Exactly solvable pieces for the mixed-spin (1/2, 1) Heisenberg model on the diamond-decorated Union Jack lattice, J = (1, 1, −3/4, 1, 1/2)

Spins 1/2 (A sites) and 1 (B, C and D sites) sit on the infinite Union Jack lattice with every bond replaced by a bonded pair of sites, each joined to both its ends. Its 2D cell has 14 sites (A, B, C1 to C4, D1 to D8), and C1(0,1) is C1 shifted by (0,1) cells. Each cell's 30 bonds form five symmetry classes:
class 1, J₁ = 1: A–C1, A–C1(0,1), A–C2, A–C2(1,0), A–C3, A–C3(1,0), A–C4, A–C4(0,1) (making a connected net)
class 2, J₂ = 1: C1–C4, C2–C3 (making dimers)
class 3, J₃ = −3/4: A–D1, A–D2, A–D3, A–D4, A–D5, A–D6(1,1), A–D7(1,1), A–D8 (making eight-arm stars)
class 4, J₄ = 1: B–D1(0,−1), B–D2(0,−1), B–D3(−1,0), B–D4(−1,0), B–D5, B–D6, B–D7, B–D8 (making eight-arm stars)
class 5, J₅ = 1/2: D1–D2, D3–D4, D5–D8, D6–D7 (making dimers)
H = Σ J Sᵢ·Sⱼ counts each bond once, with ħ = 1. Bound the ground-state energy per site, e.

Decimal bounds are rounded outwards (lower ones down, upper ones up). Gaps and percentages come from the printed numbers.

Let cₖ be the mean of ⟨S·S⟩ over class k. The classes have 4/7, 1/7, 4/7, 4/7 and 2/7 bonds per site, so e = (4/7)c₁ + (1/7)c₂ − (3/7)c₃ + (4/7)c₄ + (1/7)c₅. An operator inequality on a small piece, averaged over its symmetry copies, constrains c₁, c₂, c₃, c₄ and c₅ in any state. Minimizing e under such constraints gives a lower bound. A piece's sites are numbered as listed, and a sum of spins shares its letter with its quantum number.

Single bonds allow −1 ≤ c₁, c₃ ≤ 1/2 for spins 1/2 and 1 and −2 ≤ c₂, c₄, c₅ ≤ 1 for spins 1 and 1, so e ≥ −5/2, with the optimum c = (−1, −2, 1/2, −2, −2).

Stars.
(a) On the two-arm star {D1, D2, B(0,1)}, K = S₂+S₃ and T = S₁+K give S₁·K = (1/2)T(T+1) − (1/2)K(K+1) − 1, with minimum −3 at (K, T) = (2, 1) (next −2 at (1, 0), then −1 at (1, 1) and (2, 2)). Its bonds 1–3 (class 4) and 1–2 (class 5) give c₄ + c₅ ≥ −3, which the last optimum's −4 violates.
(b) On the three-arm star {C1, A, A(0,−1), C4}, K = S₂+S₃+S₄ and T = S₁+K give S₁·K = (1/2)T(T+1) − (1/2)K(K+1) − 1, with minimum −3 at (K, T) = (2, 1) (next −2 at (1, 0), then −1 at (1, 1) and (2, 2)). Its bonds 1–2, 1–3 (class 1) and 1–4 (class 2) give 2c₁ + c₂ ≥ −3, which the last optimum's −4 violates.
(c) On the eight-arm star {A, C1, C2, C3, C4, C1(0,1), C2(1,0), C3(1,0), C4(0,1)}, K = S₂+…+S₉ and T = S₁+K give S₁·K = (1/2)T(T+1) − (1/2)K(K+1) − 3/8, with minimum −9/2 at (K, T) = (8, 15/2) (next −4 at (7, 13/2), then −7/2 at (6, 11/2)). Its eight bonds of class 1 give 8c₁ ≥ −9/2, which the last optimum's −8 violates.
(d) On the eight-arm star {B, D5, D6, D7, D8, D1(0,−1), D2(0,−1), D3(−1,0), D4(−1,0)}, K = S₂+…+S₉ and T = S₁+K give S₁·K = (1/2)T(T+1) − (1/2)K(K+1) − 1, with minimum −9 at (K, T) = (8, 7) (next −8 at (7, 6), then −7 at (6, 5)). Its eight bonds of class 4 give 8c₄ ≥ −9, which the last optimum's −16 violates.
By c₃ ≤ 1/2, (a), (b), (c) and (d), e = (3/7)(−c₃) + (1/7)(c₄ + c₅) + (1/7)(2c₁ + c₂) + (1/28)(8c₁) + (3/56)(8c₄) ≥ −3/14 − 3/7 − 3/7 − 9/56 − 27/56 = −12/7, now at c = (−9/16, −15/8, 1/2, −9/8, −15/8).

Simplices.
(e) On the triangle {D1, D2, B(0,1)}, T = S₁+S₂+S₃ gives S₁·S₂ + S₁·S₃ + S₂·S₃ = (1/2)T(T+1) − 3, with minimum −3 at T = 0 (next −2 at 1, then 0 at 2). Its bonds 1–3, 2–3 (class 4) and 1–2 (class 5) give 2c₄ + c₅ ≥ −3, which the last optimum's −33/8 violates.
(f) On the triangle {A, C1, C4}, T = S₁+S₂+S₃ gives S₁·S₂ + S₁·S₃ + S₂·S₃ = (1/2)T(T+1) − 19/8, with minimum −2 at T = 1/2 (next −1/2 at 3/2, then 2 at 5/2). Its bonds 1–2, 1–3 (class 1) and 2–3 (class 2) give 2c₁ + c₂ ≥ −2, which the last optimum's −3 violates.
By c₃ ≤ 1/2, (c), (d), (e) and (f), e = (3/7)(−c₃) + (1/28)(8c₁) + (1/28)(8c₄) + (1/7)(2c₄ + c₅) + (1/7)(2c₁ + c₂) ≥ −3/14 − 9/56 − 9/28 − 3/7 − 2/7 = −79/56, now at c = (−9/16, −7/8, 1/2, −9/8, −3/4).

Complete multipartite pieces gain nothing, as c = (−9/16, −7/8, 1/2, −9/8, −3/4) still satisfies all 3 inequalities kept for these pieces, which aren't listed here.

Pieces with weighted inner bonds.
(g) On the four-triangle windmill {B, D5, D8, D6, D7, D1(0,−1), D2(0,−1), D3(−1,0), D4(−1,0)}, K = S₂+S₃, L = S₄+S₅, M = S₆+S₇, N = S₈+S₉, P = K+L+M+N and T = S₁+P give 2S₁·P + S₈·S₉ + S₆·S₇ + S₄·S₅ + S₂·S₃ = T(T+1) − P(P+1) + (1/2)N(N+1) + (1/2)M(M+1) + (1/2)L(L+1) + (1/2)K(K+1) − 10, with minimum −14 at (K, L, M, N, P, T) = (1, 1, 1, 1, 4, 3), (1, 1, 1, 2, 5, 4), (1, 1, 2, 2, 6, 5), (1, 2, 2, 2, 7, 6) and (2, 2, 2, 2, 8, 7) (next −13), up to swapping like groups of sites. Its eight class-4 and four class-5 bonds, counted with their weights, give 16c₄ + 4c₅ ≥ −14, which the last optimum's −21 violates.
(h) On the four-triangle windmill {A, C1, C4, C2, C3, C1(0,1), C4(0,1), C2(1,0), C3(1,0)}, K = S₂+S₃, L = S₄+S₅, M = S₆+S₇, N = S₈+S₉, P = K+L+M+N and T = S₁+P give 2S₁·P + S₈·S₉ + S₆·S₇ + S₄·S₅ + S₂·S₃ = T(T+1) − P(P+1) + (1/2)N(N+1) + (1/2)M(M+1) + (1/2)L(L+1) + (1/2)K(K+1) − 35/4, with minimum −9 at (K, L, M, N, P, T) = (0, 0, 0, 1, 1, 1/2), (0, 0, 1, 1, 2, 3/2), (0, 1, 1, 1, 3, 5/2) and (1, 1, 1, 1, 4, 7/2) (next −8), up to swapping like groups of sites. Its eight class-1 and four class-2 bonds, counted with their weights, give 16c₁ + 4c₂ ≥ −9, which the last optimum's −25/2 violates.
By c₃ ≤ 1/2, (g) and (h), e = (3/7)(−c₃) + (1/28)(16c₄ + 4c₅) + (1/28)(16c₁ + 4c₂) ≥ −3/14 − 1/2 − 9/28 = −29/28, now at c = (−5/16, −1, 1/2, −9/8, 1).

Trial states give upper bounds.
Point the spins in a plane, with A at 0°, B at 180°, C1 at 120°, C2 at 120°, C3 at 240°, C4 at 240°, D1 at 0°, D2 at 0°, D3 at 0°, D4 at 0°, D5 at 0°, D6 at 0°, D7 at 0°, D8 at 0° in every cell. Then c₁ = (1/2)cos 120°, c₂ = cos 120°, c₃ = (1/2)cos 0°, c₄ = cos 180° and c₅ = cos 0°, so e ≤ −6/7 < −0.8571.
Put B, C3 and C4 down and A, C1, C2, D1, D2, D3, D4, D5, D6, D7 and D8 up in every cell. Then 4 of 8, 2 of 2, 0 of 8, 8 of 8 and 0 of 4 bonds are antiparallel, so c = (0, −1, 1/2, −1, 1) and e ≤ −11/14 < −0.7857.
On each antiparallel bond, with i up and j down, now apply exp(−2iθ SˣᵢSʸⱼ), and write s = sin θ, u = cos θ. These gates commute, and a partner of spin S shortens a site's mean spin by u^(2S). Summing 2S over a site's partners gives m = 8 (A), 16 (B), 2 (C1, C2, D1, D2, D3, D4, D5, D6, D7, D8) and 4 (C3, C4). With g = uᵐ⁻¹, a gated bond's ⟨S·S⟩ is multiplied by gᵢgⱼ + s(gᵢ + gⱼ), and any other's by u^(2S) for each partner that its ends don't share:
  c₁ = (1/4)u⁶ − (1/4)u¹⁰ − (1/4)su³ − (1/4)su⁷
  c₂ = −u⁴ − su − su³
  c₃ = (1/2)u¹⁰
  c₄ = −u¹⁶ − su − su¹⁵
  c₅ = 1
At s = 0.13, c ≈ (−0.0543, −1.2221, 0.4592, −1.1158, 1) and e ≤ −0.8971.
Or isolate the bow tie {B, D5, D8, D6, D7}, the bonds {C1, C4} and {C2, C3} and the bonds {D1, D2} and {D3, D4}, repeated in every cell, and leave the other spin unpolarized. Rotation-averaged ground states make all other bonds vanish. On {B, D5, D8, D6, D7}, K = S₂+S₃, L = S₄+S₅, M = K+L and T = S₁+M give S₁·M + (1/2)S₄·S₅ + (1/2)S₂·S₃ = (1/2)T(T+1) − (1/2)M(M+1) + (1/4)L(L+1) + (1/4)K(K+1) − 3, with minimum −4 at (K, L, M, T) = (1, 1, 2, 1), (1, 2, 3, 2) and (2, 2, 4, 3), up to swapping like groups of sites. So e ≤ (−4 − 2 × 2 − 2 × 1)/14 = −5/7 < −0.7142.

Each row keeps the pieces above it, except in the last column. Gaps run from the exact fractions above to the −0.8971 of the gated state, relative to its magnitude.
pieces added | inequalities kept for these pieces (the strongest for each left side) | e ≥ | gap | e ≥ from these and single bonds
single bonds | 10 | −2.5000 | 179% | −2.5000
stars | 10 | −1.7143 | 91% | −1.7143
simplices | 3 | −1.4108 | 57% | −1.7858
complete multipartite pieces | 3 | −1.4108 | 57% | −2.1429
pieces with weighted inner bonds | 44 | −1.0358 | 15% | −1.0358
The last column also rests on:
  4c₁ ≥ −3, from equal weights on the square {A, A(1,0), C2(1,0), C3(1,0)} (opposite corners first)
  2c₃ + 2c₄ + c₅ ≥ −7/2, from equal weights on the braced square {D1, D2, A, B(0,1)}
  for simplices, e = (2/7)c₁ + (3/7)(−c₃) + (2/7)c₄ + (1/7)(2c₄ + c₅) + (1/7)(2c₁ + c₂) ≥ −2/7 − 3/14 − 4/7 − 3/7 − 2/7 = −25/14
  for complete multipartite pieces, e = (1/7)c₂ + (5/7)(−c₃) + (2/7)c₄ + (1/7)(4c₁) + (1/7)(2c₃ + 2c₄ + c₅) ≥ −2/7 − 5/14 − 4/7 − 3/7 − 1/2 = −15/7
Of the inequalities kept in all rows together, 50 aren't printed above, as no bound in the table needs them.

So −1.0358 ≤ e ≤ −0.8971. The gated state leaves slack 0.0408 in c₃ ≤ 1/2, 0.1472 in (g) and 3.2428 in (h). Multiplied by 3/7, 1/28 and 1/28, that is 13%, 4% and 83% of the gap of 0.1387. With e ≤ −0.8971, single bonds and the lettered inequalities force −0.563 ≤ c₁ ≤ 0.181; c₂ ≤ 0.971; c₃ ≥ 0.176; −1.125 ≤ c₄ ≤ −0.132.

Varying J₂ alone also uses:
  32c₁ + 4c₂ ≥ −14, from weights 4 (1–2, 1–3, 1–4, 1–5, 1–6, 1–7, 1–8, 1–9) and 1 (2–3, 4–5, 6–7, 8–9) on the four-triangle windmill {A, C1, C4, C2, C3, C1(0,1), C4(0,1), C2(1,0), C3(1,0)}
The bound is then a broken line:
J₂ | optimal c | e ≥
0 to 1/2 | (−9/16, 1, 1/2, −9/8, 1) | −29/28 + (1/7)J₂
1/2 to 1 | (−5/16, −1, 1/2, −9/8, 1) | −25/28 − (1/7)J₂
1 to 2 | (−1/8, −7/4, 1/2, −9/8, 1) | −11/14 − (1/4)J₂